The vertical singlet–triplet gap of 1,3,5-triazine, by partitioning

1,3,5-Triazine, C₃H₃N₃, is the planar ring N–CH–N–CH–N–CH, numbered 1 to 6 in that order. The ring atoms lie on a circle in the yz plane, with z pointing from its centre to N1 and numbers increasing from +z towards +y, and outside bonds are radial. Its bonds, and their symmetric copies, are N1–C2 = 1.33 and C–H = 1.09 Å. Ĥ is the Coulomb Hamiltonian of 6 π electrons (36 more are frozen) in 6 orbitals: π₁² π₂² π₃² of Hartree–Fock (RHF) in cc-pVDZ, and the 3 virtual π combinations closest to the STO-3G space. Its rounded integrals define a finite-basis problem, not the continuum one. Energies are in mEh, with totals counted from E(RHF) = −278.705 Eh. The Fock levels are π₁ −603, π₂ −428, π₃ −428, π₄ 182, π₅ 182 and π₆ 414. Percentages are uncertified weights of vectors in excitations i → a of the RHF determinant (only the largest are listed). The active orbitals are then relaxed to minimize the mean energy of the two states below (CASSCF), and keep their names.

Bound G = E(triplet) − E(singlet) between the lowest states of each spin in these orbitals (labels in C₂v), from growing sets of perturbatively selected configurations. Bounds are rounded outwards. Widths are taken from the printed bounds; other table entries, intermediate steps and diagnostics use unrounded values.

As an exception, the bounds on G come from the printed bounds on the two energies. The Ritz bound U is rounded up.

Each set starts from the heaviest configuration in its spin's lowest state, as found by an untimed diagonalization. The kept configurations give a Ritz bound U, with residual r. Replacing Ĥ's block among the others by anything smaller gives a lower bound, as a small Schur complement. Two choices are a flat floor q, and a scaled diagonal U + κ(D − U), with D each configuration's mean energy. The best q and κ are found from that whole block, and proved by Cholesky factorizations. For small r, the scaled bound is usually about U − e₂/κ, where e₂ = Σr²/(D − U) is the second-order correction.

The singlet (95 ¹A₁ states) starts from RHF's occupations. Its largest second-order terms are 16.8 (π₂ π₃ → π₄ π₅), 11.3 (π₂² → π₄²) and 11.3 (π₃² → π₅²). With a residual norm of 244.43 and q = 255, the flat bound is 129.43 − √(125.57² + 244.43²) ≈ −145.4.
kept | ms | U | ‖r‖ | q | flat bound | e₂ | κ | scaled bound | state that limits κ
1 | 9 | 3.9 | 244 | 255 | −145.4 | 74.5 | 0.34 | −138.1 | 17% π₁ → π₅
3 | 7 | −11.9 | 227 | 264 | −146.7 | 58.0 | 0.38 | −129.9 | 29% π₃² → π₅²
7 | 8 | −45.1 | 186 | 281 | −141.8 | 31.3 | 0.48 | −108.6 | 9.1% π₂² π₃² → π₄² π₅²
14 | 5 | −64.3 | 130 | 307 | −115.4 | 13.4 | 0.54 | −91.1 | 11% π₂² π₃² → π₄² π₅²
25 | 8 | −74.7 | 73.7 | 457 | −88.3 | 3.58 | 0.67 | −80.9 | 12% π₁² π₂ → π₄ π₅ π₆
43 | 9 | −77.6 | 42.0 | 469 | −82.0 | 1.15 | 0.71 | −79.6 | 14% π₁² → π₅ π₆
With 25 kept, the scaled bound is 1.8 under the uncertified −79.085, and the flat one 9.2. Plain U − e₂ is no bound: with 1 kept it gives −70.6, above that −79.085.

The triplet (93 ³A₁ states) starts from π₃ → π₅. Left outside is a state that is 83% π₂ → π₄, too low for a useful κ. With a residual norm of 254.66 and q = 106, the flat bound is 158.50 − √(52.50² + 254.66²) ≈ −101.6.
kept | ms | U | ‖r‖ | q | flat bound | e₂ | κ | scaled bound | state that limits κ
1 | 2 | 211.0 | 255 | 106 | −101.6 | – | – | – | 83% π₂ → π₄
3 | 6 | 156.4 | 227 | 217 | −44.7 | 63.9 | 0.15 | −19.4 | 36% π₁ → π₅
8 | 5 | 129.1 | 198 | 286 | −10.2 | 37.3 | 0.38 | 47.1 | 46% π₁ → π₅
17 | 7 | 112.0 | 160 | 287 | −7.9 | 25.0 | 0.41 | 46.2 | 44% π₁ → π₅
25 | 7 | 98.5 | 133 | 289 | −0.1 | 15.2 | 0.43 | 53.9 | 45% π₁ → π₅
42 | 10 | 82.6 | 53.0 | 300 | 65.2 | 1.64 | 0.48 | 78.7 | 43% π₁ → π₅
With 25 kept, the scaled bound is 27 under the uncertified 80.630, and the flat one 81. Plain U − e₂ is no bound: with 3 kept it gives 92.5, above that 80.630. Ignoring the signs outside the kept 25, as Gershgorin's discs do, would cut κ from 0.43 to −0.02.

Factorizations show that no other symmetry of either spin in this space falls below its bound. Row by row, with the better lower bound, G lies in [−105.5, 349.1], [−7.5, 286.3], [92.2, 237.7], [110.5, 203.1], [128.6, 179.4] and [156.3, 162.2]. The last is [4.25, 4.42] eV, with a width of 3.7% of the uncertified |G| = 159.7 mEh. In this space the singlet is lower, as row 3 is the first to show.